The head of the 1 ← 0 band of ⁴¹K¹⁹⁷Au

For the ¹Σ⁺ state of ⁴¹K¹⁹⁷Au, let ρ = r/(2.936 Å) > 0 be the scaled bond length and z = 1 − 1/ρ. At rotational quantum number J, in cm⁻¹,

H_J = 0.05767(−d²/dρ² + J(J + 1)/ρ²) + V, V = 113600z² − 99000z³ − 161000z⁴ − 127000z⁵ + 5800000z⁶.

The constant B = 0.05767 belongs to the reduced mass 33.91 u. V was fitted to CCSD(T)/def2-TZVPP energies from 2.65 to 3.38 Å (rms error 0.5 cm⁻¹ about its unrounded minimum) and made to keep a single well outside that range; the rounded numbers define H_J.

Its eigenvalues are E(v, J), v = 0, 1, …. The R branch has lines R(J) = E(1, J + 1) − E(0, J). Find a J at which they stop rising and turn back, and prove it. All claims are about this model, not about experiment.

Bounds, including derived ones, are rounded outwards (lower ones down, upper ones up). Widths come from the rounded bounds, not all of which are printed.

An uncertified grid solution has rotational constants B₀ = 0.0575543 and B₁ = 0.0573222. With m = J + 1 the lines are then near 160.84 + 0.1148765m − 0.0002321m², highest at J ≈ 246.47. The centrifugal term −4Dm³, with D = 0.05767²/113600 = 2.93×10⁻⁸, moves this to 212.1, and the grid's own lines peak at J = 207. A proof needs opposite signs for

R(207) − R(206) = E(1, 208) − E(1, 207) − E(0, 207) + E(0, 206),
R(208) − R(207) = E(1, 209) − E(1, 208) − E(0, 208) + E(0, 207).

Upper bounds alone decide neither. Sharp lower bounds up to v = 1 need a rough one on v = 2. Sturm's theorem gives V ≥ 92700(z + 0.003)² − 5 on z < 1. This Kratzer potential has the exact levels 92700·1.003²·(1 − g/n²) − 5, with g = 92700/0.05767 = 1607421.54 and n = v + ½ + √(g + (J + ½)²). Hence E(2, 206) ≥ 2757.6 (n = 1287.048086), E(2, 207) ≥ 2780.2 (n = 1287.209222), E(2, 208) ≥ 2803 (n = 1287.371117) and E(2, 209) ≥ 2825.8 (n = 1287.533769).

At J = 208, the 2 functions ρ^(1370 + k) exp(−1336ρ), k = 0, 1, have Ritz values θ = 2527.491, 2678.082, rounded up. The residuals (H − θᵢ)φᵢ of the Ritz vectors have the Gram matrix

G ≈ [3.167, −0.8294; −0.8294, 12.29].

The distances to 2803 are d = 275.5, 124.9. Lehmann's lower bounds are the eigenvalues of the matrix form of Temple's formula,

θᵢδᵢⱼ − Gᵢⱼ/√(dᵢdⱼ) ≈ [2527.479, 0.004; 0.004, 2677.983],

namely E(0, 208) ≥ 2527.478 and E(1, 208) ≥ 2677.983.

The table's first two rows take their upper bounds from ρ^1370 to ρ^1371, times exp(−1336ρ), and each later row adds one power at either end. Widths of enclosures are relative to 2B = 0.11534, the spacing of lines near the band's origin. Bounds that are not printed are kept to 7 decimals. Lehmann's times leave out optimizing the Kratzer potential and the exponents.

lower bounds | width of E(0, 208) | width of E(1, 208) | R(207) − R(206) | R(208) − R(207) | time
Kratzer | 5350% | 13700% | [−22, 22] | [−22, 22] | 200 ms
Lehmann, 2 functions | 11% | 86% | [−0.13, 0.12] | [−0.12, 0.12] | 20 ms
Lehmann, 4 functions | 0.035% | 83% | [−0.10, 0.10] | [−0.10, 0.10] | 20 ms
Lehmann, 6 functions | 0.0022% | 0.040% | [0.00003, 0.00014] | [−0.000615, −0.000522] | 30 ms
Lehmann, 8 functions | 8.7×10⁻⁵% | 0.00087% | [0.0000814, 0.0000835] | [−0.0005716, −0.0005692] | 30 ms
Lehmann, 10 functions | 8.7×10⁻⁵% | 8.7×10⁻⁵% | [0.0000823, 0.0000827] | [−0.0005705, −0.0005701] | 40 ms

Both signs are first decided with 6 functions. The last row gives

J | E(0, J) | E(1, J + 1) | R(J)
206 | [2481.8040591, 2481.8040592] | [2655.2637737, 2655.2637738] | [173.4597145, 173.4597147]
207 | [2504.5937029, 2504.5937030] | [2678.0535000, 2678.0535001] | [173.4597970, 173.4597972]
208 | [2527.4833552, 2527.4833553] | [2700.9425820, 2700.9425821] | [173.4592267, 173.4592269]

So the R branch of ⁴¹K¹⁹⁷Au turns back at J = 207, about 12.6 cm⁻¹ above the band's origin. The rigid estimate 246.47 is 39 lines too late, and the corrected one, 212.1, is 5 lines too late.

Gaps and ratios use the printed bounds unless stated. Intermediate decimals and uncertified values are each rounded from full precision, but the formula for the lines and both estimates of J use the printed constants.